Casimir inequalities for the spin-(3/2, ½) Heisenberg two-leg ladder

Each cell n ∈ ℤ has spins aₙ and bₙ of lengths 3/2 and ½ (ħ = 1), and

H = Σₙ [aₙ·aₙ₊₁ + bₙ·bₙ₊₁ + 2 aₙ·bₙ].

Bound the ground-state energy per cell, e, in exact rationals by adding angular momenta.

Bounds and percentage ranges are rounded outwards (lower ends down, upper ends up), but a fraction's decimal after ≈ is rounded to the nearest. The gap and percentages come from the printed bounds.

Averaged over n, let x = ⟨aₙ·aₙ₊₁⟩, y = ⟨bₙ·bₙ₊₁⟩ and z = ⟨aₙ·bₙ⟩, so that e = x + y + 2z. A block here is two groups of spins, with one coupling inside each and one between them. The pairs in a group of total length A add up to [A(A + 1) − Σs(s + 1)]/2, and groups of lengths A ≥ B have a scalar product in [−B(A + 1), AB]. A block's lowest level is a linear inequality on the means, and a linear program combines these.

Single bonds give x ≥ −15/4, y ≥ −3/4 and z ≥ −5/4, so e ≥ −15/4 − 3/4 − 5/2 = −7.

Blocks of three spins:
- a₂·(a₁ + a₃) ≥ −3/2×(3 + 1), so x ≥ −3 (the last optimum had −15/4).
- b₂·(b₁ + a₂) ≥ −½×(2 + 1), so y + z ≥ −3/2 (was −2).
Then e = x + (y + z) + z ≥ −3 − 3/2 − 5/4 = −23/4 = −5.75. An optimal point is x = −3, y = −1/4, z = −5/4.

Blocks of four spins:
- a₂·(a₁ + b₂ + a₃) ≥ −3/2×(7/2 + 1), so 2x + z ≥ −27/4 (was −29/4).
Then e = (1/2)(2x + z) + (y + z) + (1/2)z ≥ −27/8 − 3/2 − 5/8 = −11/2 = −5.5. An optimal point is x = −11/4, y = −1/4, z = −5/4. Such blocks of five or six gain nothing in x, y and z alone.

All two-group blocks of up to six among seven consecutive spins (ordered a₁, b₁, a₂, …), with 10 unknowns, stay at −11/2.

From above, take products of blocks in which two groups at full length are coupled to their least total spin. The projection theorem gives the moments, and a bond between blocks has their product. Periods of 1, 2, 3 and 4 cells were searched.
- Single spins, repeated every two cells: point a₁, b₂ up and b₁, a₂ down. Then x = −9/4, y = −1/4 and z = −3/4, so e ≤ −4.
- Pairs, repeated every two cells: couple a₁ with b₁ to total spin 1, pointing up, so that ⟨a₁·b₁⟩ = −5/4, ⟨aᶻ₁⟩ = 5/4 and ⟨bᶻ₁⟩ = −1/4; likewise a₂ with b₂, pointing down. Then x = −25/16, y = −1/16 and z = −5/4, so e ≤ −33/8 = −4.125.
- Up to five spins, repeated every four cells: couple a₁ + b₂ + a₃ (spin 7/2) with b₁ + a₂ (spin 2) to total spin 3/2, pointing up, so that, for example, ⟨b₁·b₂⟩ = −9/28, ⟨a₁·b₁⟩ = −27/28, ⟨a₁·a₂⟩ = −81/28, ⟨bᶻ₂⟩ = 27/70, ⟨aᶻ₁⟩ = 81/70, ⟨bᶻ₁⟩ = −3/10 and ⟨aᶻ₂⟩ = −9/10; couple b₃ + a₄ (spin 2) with b₄ to total spin 3/2, pointing down, so that ⟨b₃·b₄⟩ = −3/8, ⟨a₄·b₄⟩ = −9/8, ⟨bᶻ₃⟩ = −9/20, ⟨aᶻ₄⟩ = −27/20 and ⟨bᶻ₄⟩ = 3/10. Then x = (−2×81/28 − 2×2187/1400)/4 = −891/400, y = (−9/28 − 243/1400 − 3/8 − 9/100)/4 = −6/25 and z = (−2×27/28 − 729/1400 − 9/8)/4 = −1251/1400, so e ≤ −11913/2800 ≈ −4.2546.

Numerically, weighted clusters of 9 spins certify e ≥ −5.226 (0.8 s for the best cluster tried), and a matrix-product state of bond dimension 32 certifies e ≤ −5.075 (0.9 s). The gap between the rational bounds −11/2 and −11913/2800 is 1.245, about 25% of |e| ≈ 5.075. By the numerical bounds, the rational lower bound's own error is 22 to 35% of that gap.

The matrix-product state has x = −2.5530, y = −0.2478 and z = −1.1375 (uncertified). Its excess over −11/2, which includes its own error, is the sum of each inequality's slack times its multiplier:

inequality | slack | multiplier | product
2x + z ≥ −27/4 | 0.5065 | 1/2 | 0.2533
y + z ≥ −3/2 | 0.1147 | 1 | 0.1147
z ≥ −5/4 | 0.1125 | 1/2 | 0.0563

These products, from the rounded means, add up to 0.4243.

With coupling J on the z bonds, e = x + y + Jz. Other blocks then matter too:
- b₂·(b₁ + b₃) ≥ −½×(1 + 1), so y ≥ −1/2.
- b₂·(b₁ + a₂ + b₃) ≥ −½×(5/2 + 1), so 2y + z ≥ −7/4.

J | optimal x, y, z | e ≥
0 to 1 | −3, −1/2, −3/4 | −7/2 − (3/4)J
1 to 4 | −11/4, −1/4, −5/4 | −3 − (5/4)J